Stability against breakup of charges (−3, +2, +2, −1) of masses (5, 3, 2, 1) in a plane

Four point charges move in a continuous plane, with H = Σ pᵢ²/2mᵢ + Σᵢ<ⱼ qᵢqⱼ/rᵢⱼ and ħ = 1. Particles 1 to 4 have charges −3, +2, +2, −1 and masses 5, 3, 2, 1. E is the bottom of the spectrum, at zero total momentum. Labels such as 12 name groups of particles. Is there a bound state, and by how much?

All bounds are rounded outwards (lower ones down, upper ones up). Percentages come from the printed numbers and, except the first trial function's, are rounded down.

By the HVZ theorem the continuum starts at the lowest breakup into two fragments. A trial energy proves binding only against lower bounds on those. A fragment with no attraction counts as 0, and a pair with attraction −g/r and ν = 1/mᵢ + 1/mⱼ has −2g²/ν. Triples are bounded below by a verified local energy (Barta) or by their pairs. Upper bounds come from Gaussians or from their own breakups. Rounded outwards:
12: g = 6, ν = 8/15, energy −135
13: g = 6, ν = 0.7, energy [−102.858, −102.857]
24: g = 2, ν = 4/3, energy −6
34: g = 2, ν = 1.5, energy [−5.334, −5.333]
123: [−163.245, −162.367], at least 20% below its pair 12
124: [−135.217, −135.000], not shown to be below its pair 12
134: [−103.043, −102.857], not shown to be below its pair 13
234: [−6.012, −6.000], not shown to be below its pair 24

The breakups are:
fragments | their charges | energy
123 + 4 | +1, −1 | [−163.245, −162.367]
12 + 34 | −1, +1 | [−140.334, −140.333]
124 + 3 | −2, +2 | [−135.217, −135.000]
13 + 24 | −1, +1 | [−108.858, −108.857]
134 + 2 | −2, +2 | [−103.043, −102.857]
234 + 1 | +3, −3 | [−6.012, −6.000]
14 + 23 | −4, +4 | 0
The lowest is 123 + 4. If the lowest breakup has oppositely charged fragments, their 1/r tail binds them. Here every breakup is of that type. So the system is bound whatever a trial function gives.

A first trial function is exp(−Σ aᵢⱼrᵢⱼ²), with a₁₂ = 190, a₁₃ = 21, a₂₄ = 0.56, a₃₄ = 0.55 and the rest zero. Its kinetic energy is Σaν ≈ (190 × 8/15 + 21 × 0.7 + 0.56 × 4/3 + 0.55 × 1.5) ≈ 117.6. Each ⟨1/r⟩ is √(2π/Ω), where Ω is the pair's resistance in a network of conductances aᵢⱼ: Ω₁₂ = 0.005256, Ω₁₃ = 0.04700, Ω₁₄ = 0.9138, Ω₂₃ = 0.05212, Ω₂₄ = 0.9137, Ω₃₄ = 0.9142. The potential energy is −6 × 34.58 − 6 × 11.56 + 3 × 2.622 + 4 × 10.98 − 2 × 2.622 − 2 × 2.622 ≈ −235.5. The total, about −117.9, is 28% short of −163.245.

Sums of such Gaussians, with every aᵢⱼ locally optimized as a random search adds terms, under a growing cap on their widths, give in ball arithmetic the upper bounds U. Margins are relative, and rounded down.
Gaussians | U | margin below −163.245 | below −162.367 (no proof) | seconds
1 | −118.2 | −27.6% | −27.3% | 0.03
3 | −150.4 | −7.87% | −7.38% | 0.1
8 | −161.4 | −1.14% | −0.596% | 0.4
20 | −163.657 | 0.252% | 0.794% | 1.2
60 | −164.215 | 0.594% | 1.13% | 3.6
200 | −164.284 | 0.636% | 1.18% | 13

U first passes −163.245 with 20 Gaussians. The system is bound, by at least 1.03. A separate splitting of H into triples gives E ≥ −167.08, so the binding energy is at most 4.72.

In the last trial state (⟨1/r⟩ is rounded so as to raise the energy, and ⟨r⟩ is uncertified):
pairs | qᵢqⱼ | ⟨1/r⟩ | ⟨r⟩ | ⟨r⟩ of the pair alone
12 | −6 | 40.165 | 0.0526 | 0.0444
13 | −6 | 23.908 | 0.0926 | 0.0583
14 | +3 | 3.4195 | 0.542 | –
23 | +4 | 14.983 | 0.111 | –
24 | −2 | 3.5219 | 0.542 | 0.333
34 | −2 | 3.6328 | 0.543 | 0.375